Which solvable potential comes closest to the hyperbolic screened Coulomb potential?

In the continuum in three dimensions, H = −½∇² + V(r) in atomic units, with V(r) = −0.1/sinh(0.1r). With n radial nodes, bound the levels (n = 0, ℓ = 3), (n = 1, ℓ = 2), (n = 2, ℓ = 1) and (n = 3, ℓ = 0) by pointwise comparison with solvable potentials. Errors, in brackets, are relative to the binding energy.

Bounds are rounded outwards (lower ones down, upper ones up). Errors and the gap come from the printed numbers.

Let U be V plus the centrifugal term. If U − W ≥ c everywhere, min–max puts each level above c plus W's level, and U − W ≤ c puts it below. Each c is proved in interval arithmetic, for rounded parameters. Only some of the forms tried are listed. On each side the last is the best, leaving aside any that barely improves on a simpler one. Errors are measured from the middle of the node count's interval.

For n = 0, ℓ = 3, U = −0.1/sinh(0.1r) + 6/r², and a validated node count gives −0.011436 < E < −0.011435.
- The Pöschl–Teller form, W = ½[α²s(s − 1)/sinh²(αr) − α²b(b + 1) sech²(αr)], has the level ½[−α²(b − s − 2n)²] if b > s + 2n. With α = 0.075, s = 2.87 and b = 4.72: W = 0.01509440625/sinh²(0.075r) − 0.075933 sech²(0.075r) and U − W ≥ −0.002216, tightest at r ≈ 8.9 and 19. Adding ½[−(0.075·1.85)²] ≈ −0.009626 gives E ≥ −0.01185 (3.6%).
- Pöschl–Teller, with α = 0.08, s = 4 and b = 5.78: W = 0.0384/sinh²(0.08r) − 0.12540288 sech²(0.08r) and U − W ≤ 0.00124, tightest at r ≈ 14 and 55. Adding ½[−(0.08·1.78)²] ≈ −0.010139 gives E ≤ −0.0088 (23%).
- The Kratzer form, W = ½[s(s − 1)/r² − b/r], has the level ½[−b²/(2n + 2s)²]. With s = 4.17 and b = 2.48: W = 6.60945/r² − 1.24/r and U − W ≤ 0.033035, tightest at r ≈ 17. Adding ½[−(2.48/8.34)²] ≈ −0.044212 gives E ≤ −0.01117 (2.3%).
- The Eckart form, W = ½[s(s − 1)α²/sinh²(αr) − bα coth(αr)], has the level ½[−b²/(2n + 2s)² − α²(n + s)²] if b > 2α(n + s)². With α = 0.026, s = 4.32 and b = 2.77: W = 0.0048477312/sinh²(0.026r) − 0.03601 coth(0.026r) and U − W ≤ 0.046429, tightest at r ≈ 9.3 and 19. Adding ½[−(2.77/8.64)² − 0.11232²] ≈ −0.057701 gives E ≤ −0.01127 (1.4%).
The gap is 5.1%. This is how far the two best curves lie from U:
r | 7 | 11 | 15 | 21 | 29
probability inside r | 2% | 18% | 48% | 84% | 98%
Pöschl–Teller, below | 0.001167 | 0.000220 | 0.000166 | 0.000101 | 0.001333
Eckart, above | 0.000513 | 0.000065 | 0.000063 | 0.000045 | 0.000928

For n = 1, ℓ = 2, U = −0.1/sinh(0.1r) + 3/r², and a validated node count gives −0.010694 < E < −0.010693.
- Eckart, with α = 0.035, s = 3 and b = 2.44: W = 0.003675/sinh²(0.035r) − 0.0427 coth(0.035r) and U − W ≥ 0.0425, tightest at r ≈ 12 and ∞. Adding ½[−(2.44/8)² − 0.14²] ≈ −0.05631 gives E ≥ −0.0139 (30%).
- Pöschl–Teller, with α = 0.084, s = 1.87 and b = 5.22: W = 0.0057397032/sinh²(0.084r) − 0.1145485152 sech²(0.084r) and U − W ≥ −0.0061, tightest at r ≈ 5.0 and 21. Adding ½[−(0.084·1.35)²] ≈ −0.00643 gives E ≥ −0.0126 (18%).
- Pöschl–Teller, with α = 0.072, s = 3 and b = 6.22: W = 0.015552/sinh²(0.072r) − 0.1164025728 sech²(0.072r) and U − W ≤ 0.00045, tightest at r ≈ 16 and 68. Adding ½[−(0.072·1.22)²] ≈ −0.00386 gives E ≤ −0.0034 (68%).
- Coulomb, with s = 3 and b = 2: W = 3/r² − 1/r and U − W ≤ 0.02354, tightest at r ≈ 27. Adding ½[−(2/8)²] ≈ −0.03125 gives E ≤ −0.0077 (28%).
- Kratzer, with s = 3.14 and b = 2.37: W = 3.3598/r² − 1.185/r and U − W ≤ 0.030781, tightest at r ≈ 20. Adding ½[−(2.37/8.28)²] ≈ −0.040964 gives E ≤ −0.01018 (4.8%).

For n = 2, ℓ = 1, U = −0.1/sinh(0.1r) + 1/r², and a validated node count gives −0.010165 < E < −0.010164.
- Eckart, with α = 0.033, s = 2 and b = 2.41: W = 0.001089/sinh²(0.033r) − 0.039765 coth(0.033r) and U − W ≥ 0.03971, tightest at r ≈ 12 and ∞. Adding ½[−(2.41/8)² − 0.132²] ≈ −0.05409 gives E ≥ −0.0144 (42%).
- Coulomb, with s = 2 and b = 2: W = 1/r² − 1/r and U − W ≤ 0.02354, tightest at r ≈ 27. Adding ½[−(2/8)²] ≈ −0.03125 gives E ≤ −0.0077 (24%).
- Kratzer, with s = 2.09 and b = 2.23: W = 1.13905/r² − 1.115/r and U − W ≤ 0.027981, tightest at r ≈ 2.7 and 23. Adding ½[−(2.23/8.18)²] ≈ −0.037160 gives E ≤ −0.00917 (9.8%).

For n = 3, ℓ = 0, U = −0.1/sinh(0.1r), and a validated node count gives −0.009888 < E < −0.009887.
- Eckart, with α = 0.032, s = 1 and b = 2.39: W = −0.03824 coth(0.032r) and U − W ≥ 0.038174, tightest at r ≈ 12 and ∞. Adding ½[−(2.39/8)² − 0.128²] ≈ −0.052818 gives E ≥ −0.01465 (48%).
- Coulomb, with s = 1 and b = 2: W = −1/r and U − W ≤ 0.023537, tightest at r ≈ 27. Adding ½[−(2/8)²] ≈ −0.031250 gives E ≤ −0.00771 (22%).
- Kratzer, with s = 1.03 and b = 2.07: W = 0.01545/r² − 1.035/r and U − W ≤ 0.024853, tightest at r ≈ 25. Adding ½[−(2.07/8.06)²] ≈ −0.032979 gives E ≤ −0.00812 (18%).

By these comparisons, the step from (n = 0, ℓ = 3) up to (n = 1, ℓ = 2) is between −0.0014 and 0.0017, which leaves their order open.